# Decoupling the two spins with squares of Cholesky vectors: one C–C σ bond and two lone pairs of the acetaldehyde enolate with its C1–C2 bond stretched to 2.80 Å

The acetaldehyde enolate (C₂H₃O⁻, SMILES C=C[O-], with its heavy atoms numbered from the left), with its C1–C2 bond stretched from 1.35 to 2.80 Å. It lies in the xy plane. We keep 6 electrons in 4 localized RHF/cc-pVDZ orbitals, and freeze the other 18. Filled in the mean field: 1 = σ(C1–C2), 2 = p(O), 3 = pz(C1). Empty: 4 = σ*(C1–C2). The exchange integrals (pq|pq) listed below are rounded up, to keep the repulsion positive.

H = Σ h_pq E_pq + ½ Σ (pq|rs) (E_pq E_rs − δ_qr E_ps), where E_pq = a†_p↑ a_q↑ + a†_p↓ a_q↓. It is defined by these rounded integrals, in millihartree, with h_pq = h_qp and (pq|rs) = (qp|rs) = (rs|pq). Any others are zero.
h11 = −1865, h22 = −1854, h33 = −1374, h44 = −1526, h12 = −73, h14 = 46, h24 = 9
(11|11) = 538, (11|22) = 282, (11|33) = 255, (11|44) = 363, (22|22) = 729, (22|33) = 147, (22|44) = 215, (33|33) = 511, (33|44) = 446, (44|44) = 521
(12|12) = 5, (13|13) = 7, (14|14) = 95, (23|23) = 1, (24|24) = 22, (34|34) = 25
(11|12) = 7, (11|14) = −102, (11|24) = −13, (22|12) = 25, (22|14) = −52, (22|24) = 84, (33|12) = −18, (33|14) = 88, (33|24) = −43, (44|12) = −15, (44|14) = 63, (44|24) = −44
(12|14) = −14, (12|24) = 5, (13|23) = −2, (13|34) = 11, (14|24) = −17, (23|34) = −4

Proved bounds are rounded outwards, and the gaps between them come from the printed numbers. Means, estimates and other approximate numbers below are rounded one at a time, so a list of them can miss its exact total in the last digit, and one that shows as zero may just be small. The bounds and gains that are used to compare choices come from unrounded coefficients, so a proof with rounded ones can differ from them. Choices that are combined are tuned again together, so their gains do not simply add.

The aim is to bound the lowest energy E of 6 electrons from below. Every level has a state with three electrons of each spin. One spin then has 4 states, against 16 for both together. So the plan is to pay for the repulsion between opposite spins with squares, and to solve what is left for each spin exactly.

## A trial state

H is small enough to diagonalize numerically, so we use the ground state and its energy to choose a short trial state, allowing up to seven configurations and 26 determinants in all. For an upper bound, mix these configurations, where |↑↓22⟩ means a†_1↑ a†_2↓ a†_3↑ a†_3↓ a†_4↑ a†_4↓ acting on the vacuum, and so on:
φ1 = |2220⟩
φ2 = |0222⟩
φ3 = |2202⟩
φ4 = |↑↓22⟩ − |↓↑22⟩
φ5 = |↑22↓⟩ − |↓22↑⟩
The determinant |2220⟩ has the energy −2·1865 − 2·1854 − 2·1374 + 538 + 729 + 511 + 4·282 + 4·255 + 4·147 − 2·5 − 2·7 − 2·1 = −5698. By the Slater–Condon rules, the lower triangle of ⟨φi|H + 5698|φj⟩ is
φ1: 0
φ2: 95, 1087
φ3: 25, 7, 192
φ4: 34, −190, 4, 2134
φ5: 0, 330, −22, 36, 944
Take ψ = 50 φ1 − 5 φ2 − 6 φ3 − φ4 + 2 φ5. Then ⟨ψ|H + 5698|ψ⟩ = −33551 and ⟨ψ|ψ⟩ = 2571, so E ≤ −5698 − 33551/2571 ≤ −5711.0.

## The repulsion between the spins

For one spin, let δn1 be the occupation of orbital 1 less its value in φ1, let T12 = a†_1 a_2 + a†_2 a_1, and so on, and let X_pq be δn_p for p = q and T_pq for p < q. Then
H = −3146 + H↑ + H↓ + C, with C = Σ (pq|rs) X_pq↑ X_rs↓.
Here H↑ has all the terms that act only on up electrons, along with the mean field of the down electrons in φ1, and likewise H↓. Eliminate δn4, since the δn add up to zero, and factorize C by Cholesky's method, each time taking the largest remaining diagonal element among the T that excite φ1. With the vectors rounded, and their weights lowered to keep the rest positive,
C = 94 L1↑ L1↓ + 24 L2↑ L2↓ + 18 L3↑ L3↓ + C′
L1 = T14 − 1.74 δn1 − 1.21 δn2 + 0.26 δn3 − 0.15 T12 − 0.18 T24
L2 = T34 + 0.44 T13 − 0.16 T23
L3 = T24 + 0.08 δn1 + 5.67 δn2 + 0.28 δn3 + 0.13 T12
Exact elimination shows that the matrix of C′ is positive too, so C′ is a sum of more such terms.

## The plain squares

The square (L↑ + L↓)² shows that L↑ L↓ ≥ −½ L↑² − ½ L↓². Using this for every term cancels the repulsion within each spin too, and leaves each spin the one-electron operator
F = −1347 − 37.5 δn1 + 83.5 δn2 + 180 δn3 + 190.5 δn4 − 51.5 T12 − 74.5 T14 + 54 T24
Its lowest eigenvalue, rounded down and checked in exact arithmetic, gives Onsager's bound, E ≥ −3146 − 2·1397.9 = −5941.8, which is about 230.8 below the upper bound. In φ1, each T_ia from a filled to an empty orbital has ⟨T_ia²⟩ = 1, so these squares have the mean Σ (ia|ia) = 95 + 22 + 25 = 142.

## Squares that nearly vanish

Let A be the anti-Hermitian partner of L, with a†_i a_a − a†_a a_i in place of each such T_ia, and no other terms. Then L + A annihilates φ1. For any w > 0 and any y,
w |L↑ + y A↑ + L↓/4w|² = ½ L↑ L↓ + w |L↑ + y A↑|² + L↓²/16w,
where |B|² = B†B, and the same square with the spins exchanged pays for the other half. The plain square has w = ¼ and y = 0. With y near 1, a larger w lowers φ1 less, but lowers the state that L excites more. Suppose that L has the weight K, and that the state excited by its first T lies Δ above φ1 in F. If nothing else mattered, the best values would be w = √(Δ² + K²)/4K and y = Δ/√(Δ² + K²), and would raise the bound by K + Δ − √(Δ² + K²).

That estimate takes each vector alone, and ignores all other states and terms. The last column is what each really adds to those above it, with every w and y tuned (computed, not proved).

| vector | K | Δ | estimated w | estimated gain | computed gain |
| --- | --- | --- | --- | --- | --- |
| L1 | 94 | 228 | 0.7 | 75.4 | 64.1 |
| L2 | 24 | 10.5 | 0.3 | 8.3 | 4.5 |
| L3 | 18 | 107 | 1.5 | 16.5 | 61.2 |

Treat L1, L2 and L3, and keep the plain squares for the rest. Each spin is then left with the matrix F − Σ K (w |L + y A|² + L²/16w − ½ L²). Rounding can spoil the best w and y, so for a proof we tune them three times, with different safety margins, and keep the best rounded set.
Tuning gives (w, y) = (0.3, 0.98) for L1, (w, y) = (0.27, −0.34) for L2 and (w, y) = (0.3, 2.19) for L3. With one spin's occupations written in a row, the diagonal elements of its matrix are then about
1110: −1326, 1101: −1333, 1011: −1298, 0111: −1205
Its lowest eigenvector has a weight of about 0.62 on the mean field, and its lowest eigenvalue is at least −1333.2. So E ≥ −3146 − 2·1333.2 = −5812.4.

The lower bound is at most 101.4 below the upper bound. Evaluating each nonnegative part in ψ shows where that slack lies.

| part | slack |
| --- | --- |
| the squares for L1 | 31.8 |
| the squares for L2 | 27.7 |
| the squares for L3 | 22.6 |
| the plain squares for the rest of C | 7.5 |
| each spin's matrix, above its lowest eigenvalue | 11.9 |
| rounding of the total and of the rows above | −0.1 |

## Recentring

Each spin can now move away from the mean field without paying for the repulsion between the two spins' displacements. To make it pay, measure each X from a new centre x. Then
C = Σ (pq|rs) [(X↑ − x)_pq (X↓ − x)_rs + x_pq (X↑ + X↓ − x)_rs].
Treat the first term as before, with the same A, and give each spin its own linear term and half of the constant. The best centres are the means of the X in the lowest state, or mixture of states, that results.

In the present eigenvector, the largest means are about 0.38 for δn4, 0.65 for T14 and −0.72 for T24. A numerical search leads to the centres −0.03 for δn1, −0.03 for δn2, −0.19 for δn3, 0.25 for δn4, 0.06 for T12, 0.06 for T14 and −0.05 for T24.
Tuning gives (w, y) = (0.46, 0.97) for L1, (w, y) = (0.31, 0.59) for L2 and (w, y) = (0.37, 1.14) for L3. With one spin's occupations written in a row, the diagonal elements of its matrix are then about
1110: −1307, 1101: −1308, 1011: −1221, 0111: −1243
Its lowest eigenvector has a weight of about 0.10 on the mean field, and its lowest eigenvalue is at least −1308.6. So E ≥ −3146 − 2·1308.6 = −5763.2.

The lower bound is at most 52.2 below the upper bound. Evaluating each nonnegative part in ψ shows where that slack lies.

| part | slack |
| --- | --- |
| the squares for L1 | 17.0 |
| the squares for L2 | 6.9 |
| the squares for L3 | 8.9 |
| the plain squares for the rest of C | 16.1 |
| each spin's matrix, above its lowest eigenvalue | 3.2 |
| rounding of the total and of the rows above | 0.1 |

## Result

So −5763.2 ≤ E ≤ −5711.0 is proved for this Hamiltonian. The window is 52.2 millihartree wide, against the 13 by which the upper bound lies below the mean-field determinant. Diagonalizing in floating point gives E ≈ −5711.6, which isn't part of the proof.

# The same method for one N=N bond and one lone pair of isodiazene with its N1–N2 bond stretched to 1.35 Å

Isodiazene (H₂N₂, SMILES [NH2+]=[N-], with its heavy atoms numbered from the left), with its N1–N2 bond stretched from 1.19 to 1.35 Å. It lies in the yz plane. We keep 6 electrons in 5 localized RHF/6-31G* orbitals, and freeze the other 10. Filled in the mean field: 1 = σ(N1–N2), 2 = πx(N1–N2), 3 = py(N2). Empty: 4 = πx*(N1–N2), 5 = σ*(N1–N2). The exchange integrals (pq|pq) listed below are rounded up, to keep the repulsion positive.

H = Σ h_pq E_pq + ½ Σ (pq|rs) (E_pq E_rs − δ_qr E_ps), where E_pq = a†_p↑ a_q↑ + a†_p↓ a_q↓. It is defined by these rounded integrals, in millihartree, with h_pq = h_qp and (pq|rs) = (qp|rs) = (rs|pq). Any others are zero.
h11 = −3915, h22 = −2904, h33 = −2871, h44 = −2834, h55 = −2794, h15 = 63, h24 = 94
(11|11) = 809, (11|22) = 568, (11|33) = 538, (11|44) = 557, (11|55) = 730, (22|22) = 561, (22|33) = 390, (22|44) = 460, (22|55) = 536, (33|33) = 660, (33|44) = 576, (33|55) = 572, (44|44) = 632, (44|55) = 594, (55|55) = 730
(12|12) = 59, (13|13) = 37, (14|14) = 23, (15|15) = 185, (23|23) = 8, (24|24) = 118, (25|25) = 28, (34|34) = 28, (35|35) = 33, (45|45) = 39
(11|15) = 24, (11|24) = 10, (22|15) = 80, (22|24) = 83, (33|15) = −127, (33|24) = −107, (44|15) = −86, (44|24) = −85, (55|15) = −24, (55|24) = −16
(12|14) = −3, (12|25) = 20, (12|45) = 36, (13|35) = −28, (14|25) = 20, (14|45) = −16, (15|24) = 113, (23|34) = −13

The aim is to bound the lowest energy E of 6 electrons from below. Every level has a state with three electrons of each spin. One spin then has 10 states, against 100 for both together.

## A trial state

H is small enough to diagonalize numerically, so we use the ground state and its energy to choose a short trial state, allowing up to seven configurations and 26 determinants in all. For an upper bound, mix these configurations, where |2↑2↓0⟩ means a†_1↑ a†_1↓ a†_2↑ a†_3↑ a†_3↓ a†_4↓ acting on the vacuum, and so on:
φ1 = |22200⟩
φ2 = |↑↑2↓↓⟩ − 2|↑↓2↑↓⟩ + |↑↓2↓↑⟩ + |↓↑2↑↓⟩ − 2|↓↑2↓↑⟩ + |↓↓2↑↑⟩
φ3 = |02202⟩
φ4 = |20220⟩
φ5 = |2↑2↓0⟩ − |2↓2↑0⟩
φ6 = |22020⟩
φ7 = |↑022↓⟩ − |↓022↑⟩
The determinant |22200⟩ has the energy −2·3915 − 2·2904 − 2·2871 + 809 + 561 + 660 + 4·568 + 4·538 + 4·390 − 2·59 − 2·37 − 2·8 = −11574. By the Slater–Condon rules, the lower triangle of ⟨φi|H + 11574|φj⟩ is
φ1: 0
φ2: 678, 20226
φ3: 185, 462, 2241
φ4: 118, 462, 0, 943
φ5: −2, −990, 0, −338, 906
φ6: 28, 0, 0, 8, 26, 210
φ7: 0, −1188, 0, −590, 412, 0, 4600
Take ψ = 100 φ1 − 3 φ2 − 7 φ3 − 14 φ4 − 6 φ5 − 10 φ6 − 2 φ7. Then ⟨ψ|H + 11574|ψ⟩ = −567373 and ⟨ψ|ψ⟩ = 10533, so E ≤ −11574 − 567373/10533 ≤ −11627.8.

## The repulsion between the spins

For one spin, let δn1 be the occupation of orbital 1 less its value in φ1, let T12 = a†_1 a_2 + a†_2 a_1, and so on, and let X_pq be δn_p for p = q and T_pq for p < q. Then
H = −5022 + H↑ + H↓ + C, with C = Σ (pq|rs) X_pq↑ X_rs↓.
Eliminate δn5, since the δn add up to zero, and factorize C by Cholesky's method, each time taking the largest remaining diagonal element among the T that excite φ1. With the vectors rounded, and their weights lowered to keep the rest positive,
C = 184 L1↑ L1↓ + 49 L2↑ L2↓ + 32 L3↑ L3↓ + 27 L4↑ L4↓ + 27 L5↑ L5↓ + 9 L6↑ L6↓ + C′
L1 = T15 + 0.26 δn1 + 0.56 δn2 − 0.56 δn3 − 0.34 δn4 + 0.61 T24
L2 = T24 − 0.06 δn1 + 0.73 δn2 − 0.57 δn3 − 0.62 δn4 + 0.02 T15
L3 = T35 − 0.85 T13
L4 = T25 + 0.71 T12 + 0.71 T14
L5 = T34 − 0.46 T23
L6 = T14 − 1.77 T12 + 0.09 T25 − 1.7 T45
Exact elimination shows that the matrix of C′ is positive too, so C′ is a sum of more such terms.

## The plain squares

The square (L↑ + L↓)² shows that L↑ L↓ ≥ −½ L↑² − ½ L↓². Using this for every term cancels the repulsion within each spin too, and leaves each spin the one-electron operator
F = −3483.5 − 641.5 δn1 − 253 δn2 − 78 δn3 − 68 δn4 + 374.5 δn5 + 29 T15 + 75 T24
Its lowest eigenvalue, rounded down and checked in exact arithmetic, gives Onsager's bound, E ≥ −5022 − 2·3511 = −12044, which is about 416.2 below the upper bound. In φ1, each T_ia from a filled to an empty orbital has ⟨T_ia²⟩ = 1, so these squares have the mean Σ (ia|ia) = 23 + 185 + 118 + 28 + 28 + 33 = 415.

## Squares that nearly vanish

The last column is what each really adds to those above it, with every w and y tuned (computed, not proved).

| vector | K | Δ | estimated w | estimated gain | computed gain |
| --- | --- | --- | --- | --- | --- |
| L1 | 184 | 1016 | 1.4 | 167.5 | 178.5 |
| L2 | 49 | 185 | 1.0 | 42.6 | 25.2 |
| L3 | 32 | 452.5 | 3.5 | 30.9 | 3.7 |
| L4 | 27 | 627.5 | 5.8 | 26.4 | 23.5 |
| L5 | 27 | 10 | 0.3 | 8.2 | 8.7 |
| L6 | 9 | 573.5 | 15.9 | 8.9 | 0.0 |

Treat L1, L2, L4 and L5, and keep the plain squares for the rest.
Tuning gives (w, y) = (0.41, 0.91) for L1, (w, y) = (0.28, 0.79) for L2, (w, y) = (0.88, 1.18) for L4 and (w, y) = (0.28, −0.45) for L5. With one spin's occupations written in a row, the lowest diagonal elements of its matrix are then about
11100: −3376, 11010: −3395, 10110: −3360, 01110: −2961, 11001: −2993, 10101: −2970, 10011: −3059, 00111: −2771
Its lowest eigenvector has a weight of about 0.00 on the mean field, and its lowest eigenvalue is at least −3394.8. So E ≥ −5022 − 2·3394.8 = −11811.6.

The lower bound is at most 183.8 below the upper bound.

| part | slack |
| --- | --- |
| the squares for L1 | 30.9 |
| the squares for L2 | 17.7 |
| the squares for L4 | 6.5 |
| the squares for L5 | 36.4 |
| the plain squares for the rest of C | 50.8 |
| each spin's matrix, above its lowest eigenvalue | 41.5 |

## Recentring

Each spin can now move away from the mean field without paying for the repulsion between the two spins' displacements. To make it pay, measure each X from a new centre x.

In the present eigenvector, the largest means are about −1.00 for δn3, 1.00 for δn4 and 0.01 for T15. With every vector treated, and the centres tuned to suit, going back to the plain square would lose about 19.6 for L3 and 4.0 for L6 (computed, not proved). So treat L3 too. For that choice, a numerical search leads to the centres −0.11 for δn2, −0.24 for δn3, 0.35 for δn4 and 0.01 for T24.
Tuning gives (w, y) = (0.51, 0.84) for L1, (w, y) = (0.32, 0.66) for L2, (w, y) = (0.53, 1.01) for L3, (w, y) = (1.35, 1.06) for L4 and (w, y) = (0.27, 0.37) for L5. With one spin's occupations written in a row, the lowest diagonal elements of its matrix are then about
11100: −3354, 11010: −3352, 10110: −3332, 01110: −2935, 11001: −3042, 10101: −3007, 10011: −3126, 00111: −2845
Its lowest eigenvector has a weight of about 1.00 on the mean field, and its lowest eigenvalue is at least −3355.5. So E ≥ −5022 − 2·3355.5 = −11733.

The lower bound is at most 105.2 below the upper bound.

| part | slack |
| --- | --- |
| the squares for L1 | 20.9 |
| the squares for L2 | 16.0 |
| the squares for L3 | 8.1 |
| the squares for L4 | 4.5 |
| the squares for L5 | 12.6 |
| the plain squares for the rest of C | 33.9 |
| each spin's matrix, above its lowest eigenvalue | 9.2 |

## Result

So −11733.0 ≤ E ≤ −11627.8 is proved for this Hamiltonian. The window is 105.2 millihartree wide, against the 53.8 by which the upper bound lies below the mean-field determinant. Diagonalizing in floating point gives E ≈ −11630.8, which isn't part of the proof.